Band bottom of a face-centred cubic array of quantum dots with space group F4̄3m

A particle in the infinite continuum has H = −∇²/(4π²) + V. The cell is spanned by perpendicular vectors of length 1, with extra translations (0, 1/2, 1/2), (1/2, 0, 1/2) and (1/2, 1/2, 0). With centres in fractional coordinates, V = −0.8 in a ball of radius 0.21 centred at (1/4, 1/4, 3/4); V = −0.8 in a ball of radius 0.1 centred at (0, 0, 0); and V = 0 elsewhere. Bound its least energy E₀.

Bounds are rounded outwards (lower ones down, upper ones up), and each term in a sum's upper bound is rounded up. Percentage widths come from the printed numbers.

The balls fill f = 4×(4π/3)×0.21³ ≈ 0.15517 and 4×(4π/3)×0.1³ ≈ 0.016755 of the cell. So ⟨V⟩ ≈ −0.13754, its variance is σ² ≈ 0.09111, and −0.8 ≤ E₀ ≤ −0.1375. Wave vectors are listed in the reciprocal basis, so exp(2πi G·r) is periodic for integers G = (h, j, l) that are all even or all odd, and |G|² = h² + j² + l². The ground state is periodic, and every wave but the constant has kinetic energy t = |G|² ≥ 3. Temple's bound is ⟨V⟩ − σ²/(3 − 0.8 − ⟨V⟩) ≥ −0.1766. Capping all those t at 3 lowers H to 3 + V minus 3 times the projector on the constant. So E is a lower bound if 3 + V − E is positive, with harmonic mean at least 3. At E = −0.1739 that mean is 1/(0.15517/2.3739 + 0.016755/2.3739 + 0.828075/3.1739) ≈ 3.00008.

The Fourier coefficients are V(G) = Σ V f F S, where F = 3(sin x − x cos x)/x³ at x = 2π|G| × radius, and S is the mean of exp(−2πi G·r) over the centres. Let w sum |V(G)|² over a set of equivalent G, so that by Parseval the w total σ². Off the constant, H ≥ t − 0.8, so by the Schur complement any E below 2.2 with Σ w/(t − 0.8 − E) ≤ ⟨V⟩ − E is a lower bound. Try E = −0.1612, with F and w calculated from unrounded values:

G | count | t | x | F | S | w | w/(t − 0.6388) ≤
(1, 1, 1) | 8 | 3 | 2.29, 1.09 | 0.566, 0.886 | −i, 1 | 0.040656 | 0.01722
(2, 0, 0) | 6 | 4 | 2.64, 1.26 | 0.456, 0.851 | −1, 1 | 0.01227 | 0.00366
(2, 2, 0) | 12 | 8 | 3.73, 1.78 | 0.147, 0.718 | 1, 1 | 0.009303 | 0.00127
(3, 1, 1) | 24 | 11 | 4.38, 2.08 | 0.018, 0.628 | i, 1 | 0.00182 | 0.00018
(2, 2, 2) | 8 | 12 | 4.57, 2.18 | −0.011, 0.600 | −1, 1 | 0.000704 | 0.00007
(4, 0, 0) | 6 | 16 | 5.28, 2.51 | −0.075, 0.495 | 1, 1 | 4.25×10⁻⁵ | 0.00001
(3, 3, 1) | 24 | 19 | 5.75, 2.74 | −0.086, 0.425 | −i, 1 | 0.00353 | 0.00020
(4, 2, 0) | 24 | 20 | 5.90, 2.81 | −0.085, 0.403 | −1, 1 | 0.006148 | 0.00032

The remaining 0.0166, or 18% of σ², has t ≥ 24 and adds at most 0.00072. The total, 0.02365, is under ⟨V⟩ − E ≥ 0.02366, so E₀ ≥ −0.1612, which beats −0.1739.

Now keep all waves below t = Λ, and write [g] for a function's matrix in them. Schur's bound subtracts ([V²] − [V]²)/(Λ − 0.8 − E) from [V]. Capping the kinetic energy at Λ replaces [V] by [1/(Λ + V − E)]⁻¹ − Λ + E, since a positive g is at least [1/g]⁻¹. Either way, E is a lower bound if t plus that matrix has no eigenvalue below E.

waves | Λ | Ritz (upper) | Schur | capped | width/(⟨V⟩ − E₀) | time
1 | 3 | −0.137 | −0.176 | −0.174 | 175% | 4 ms
15 | 8 | −0.1561 | −0.1622 | −0.1619 | 27% | 6 ms
59 | 16 | −0.1579 | −0.1599 | −0.1599 | 9.5% | 15 ms
169 | 32 | −0.15859 | −0.15912 | −0.15912 | 2.5% | 91 ms
411 | 56 | −0.15866 | −0.15891 | −0.15891 | 1.2% | 0.7 s
965 | 99 | −0.15870 | −0.15881 | −0.15881 | 0.52% | 11 s

So −0.15881 ≤ E₀ ≤ −0.15870. The table's percentages take ⟨V⟩ − E₀ as 0.02116. From 169 waves on, the width falls about as Λ^−1.4. The Ritz state has kinetic energy 0.024, and 21% and 1.7% of its weight in the two sets of balls, which fill 16% and 1.7%.

Second-order perturbation theory has Σw/t ≈ 0.01355 + 0.00307 + 0.00116 + 0.00017 + 0.00006 + 3×10⁻⁶ + 0.00019 + 0.00031, plus at most 0.00070. Its energy, in [−0.1568, −0.1560], is provably too high.

At other strengths:

V scaled by | ⟨V⟩ | capped, one wave | E₀ from 411 waves
−1 | 0.1375 | 0.1118 | [0.12078, 0.12098]
0.25 | −0.0344 | −0.0364 | [−0.03560, −0.03558]
1 | −0.1375 | −0.1739 | [−0.15891, −0.15866]
4 | −0.5502 | −1.3886 | [−1.0335, −1.0284]